The scattering parameter of the finite-range potential (1 − r)²/√r in four dimensions, ℓ = 0, bounded by its Born series

In the continuum in four dimensions, H = −∇² + g v(r) (ħ = 1, mass ½), with v(r) = (1 − r)²/√r for r < 1 and v = 0 beyond. At zero energy and ℓ = 0 the radial function R approaches 1 − a/r². How tightly do N Born terms confine a at g = −14 and g = 40, and what changes with ℓ = 1?

Bounds are rounded outwards (lower ones down, upper ones up), as is the limit on the eigenvalues x, but coefficients in formulas go to the nearest. Percentages, except shares of μ, come from the printed numbers.

Expand R = Σ(−g)ⁿfₙ from the free solution f₀ = 1. Later orders are bounded and solve −fₙ₊₁″ − 3fₙ₊₁′/r = v fₙ with fₙ₊₁′(1) = −2fₙ₊₁(1). Then a = m₀g − m₁g² + m₂g³ − …, with mₙ = fₙ₊₁(1).

v f₀ = 1/√r − 2√r + r^(3/2)
f₁ = 8/105 − 4r^(3/2)/21 + 8r^(5/2)/45 − 4r^(7/2)/77
m₀ = 8/693 ≈ 0.01154401
v f₁ = 8/(105√r) − 16√r/105 − 4r/21 + 8r^(3/2)/105 + 176r²/315 − 296r³/495 + 976r⁴/3465 − 4r⁵/77
f₂ = 1406/363825 − 32r^(3/2)/2205 + 64r^(5/2)/4725 + 4r³/315 − 32r^(7/2)/8085 − 22r⁴/945 + 296r⁵/17325 − 61r⁶/10395 + 4r⁷/4851
m₁ = 29/72765 ≈ 0.0003985433
m₂ ≈ 0.00001574979, m₃ ≈ 6.421545×10⁻⁷, m₄ ≈ 2.640615×10⁻⁸, m₅ ≈ 1.088552×10⁻⁹, m₆ ≈ 4.490727×10⁻¹¹

These are moments of a positive measure μ on the eigenvalues x of the Birman–Schwinger kernel K = √v (−∇²)⁻¹ √v, and a = ∫ g dμ/(1 + gx). Here Tr K = 8/105 ≈ 0.076190 and Tr K² = 4/2079 ≈ 0.0019240, which exceeds each x², so 0 < x < 1/22. For g > −22, Jensen's inequality for dμ shows that (8g/693)/(1 + 29g/840) is below a for repulsion and above it for attraction. For x dμ it gives a ≤ 8g/693 − (29g²/72765)/(1 + 0.0395184g). For (1 − 22x)dμ, whose mean is (m₁ − 22m₂)/(m₀ − 22m₁) ≈ 0.0187488, it gives a ≥ 0.00472500g/(1 + 0.0187488g) + 0.00681901g/(1 + g/22). With m₀m₂ − m₁² ≈ 2.2979×10⁻⁸, m₀m₃ − m₁m₂ ≈ 1.1361×10⁻⁹ and m₁m₃ − m₂² ≈ 7.8704×10⁻¹², the two-point Gauss rule sharpens the first formula to (8g/693 + 0.000172183g²)/(1 + 0.0494392g + 0.000342502g²). Decimals are shown rounded, while these formulas, the Born sums and the bounds use unrounded ones. The tables use such rules for N moments, fixing nodes at the ends of the range as needed (Radau, Lobatto), and gaps are relative to a as found by direct integration.

At g = −14 the sector has no bound state, since 14 < 22:
N | Born sum | lower | upper | gap
1 | −0.1616 | −0.445 | −0.161 | 83%
2 | −0.2397 | −0.377 | −0.312 | 19%
3 | −0.2829 | −0.353 | −0.3364 | 4.9%
4 | −0.3076 | −0.3448 | −0.34099 | 1.1%
5 | −0.3218 | −0.34153 | −0.341210 | 0.094%
6 | −0.3300 | −0.341248 | −0.34122493 | 0.0068%
Direct integration (uncertified) gives −0.34122533, so the four-term sum misses by 9.9% and the Gauss rule by 0.069%.

At g = 40 the series diverges, its radius being below m₀/m₁ ≈ 28.97:
N | Born sum | lower | upper | gap
1 | 0.4618 | 0.163 | 0.462 | 143%
2 | −0.1759 | 0.193 | 0.236 | 21%
3 | 0.8321 | 0.2047 | 0.2147 | 4.8%
4 | −0.8118 | 0.20911 | 0.2116 | 1.2%
5 | 1.892 | 0.20927 | 0.209521 | 0.12%
6 | −2.567 | 0.2094628 | 0.209497 | 0.016%
7 | 4.791 | 0.2094640 | 0.20946594 | 0.00093%
Direct integration (uncertified) gives 0.20946568, so the upper bound has 86% of the slack at N = 4.

With ℓ = 1, R approaches r − a/r³, R/r = Σ(−g)ⁿfₙ, f₀ = 1 and −fₙ₊₁″ − 5fₙ₊₁′/r = v fₙ with fₙ₊₁′(1) = −4fₙ₊₁(1):
v f₀ = 1/√r − 2√r + r^(3/2)
f₁ = 4/105 − 4r^(3/2)/33 + 8r^(5/2)/65 − 4r^(7/2)/105
m₀ = 4/2145 ≈ 0.001864802
v f₁ = 4/(105√r) − 8√r/105 − 4r/33 + 4r^(3/2)/105 + 784r²/2145 − 6088r³/15015 + 272r⁴/1365 − 4r⁵/105
f₂ = 1361/1576575 − 16r^(3/2)/3465 + 32r^(5/2)/6825 + 4r³/693 − 16r^(7/2)/11025 − 49r⁴/4290 + 6088r⁵/675675 − 68r⁶/20475 + 4r⁷/8085
m₁ = 23/1351350 ≈ 0.00001702002
m₂ ≈ 2.073959×10⁻⁷, m₃ ≈ 2.775265×10⁻⁹
Now Tr K = 4/105 ≈ 0.038095 and Tr K² = 62/225225 ≈ 0.00027528, so 0 < x < 1/60. For g > −60, 0.00125067g/(1 + 0.00542468g) + 0.000614132g/(1 + g/60) ≤ a ≤ 4g/2145 − (23g²/1351350)/(1 + 0.0121854g). At g = −14 that is −0.030164 ≤ a ≤ −0.030129, around the integrated −0.03014467, a gap of 0.12% instead of 4.9%. The Gauss rule (4g/2145 + 0.0000145899g²)/(1 + 0.0169508g + 0.0000434935g²) gives a ≤ −0.03014419. Numerically, the largest x is 1/70.12 instead of 1/24.23, and its share of μ 49% instead of 79%.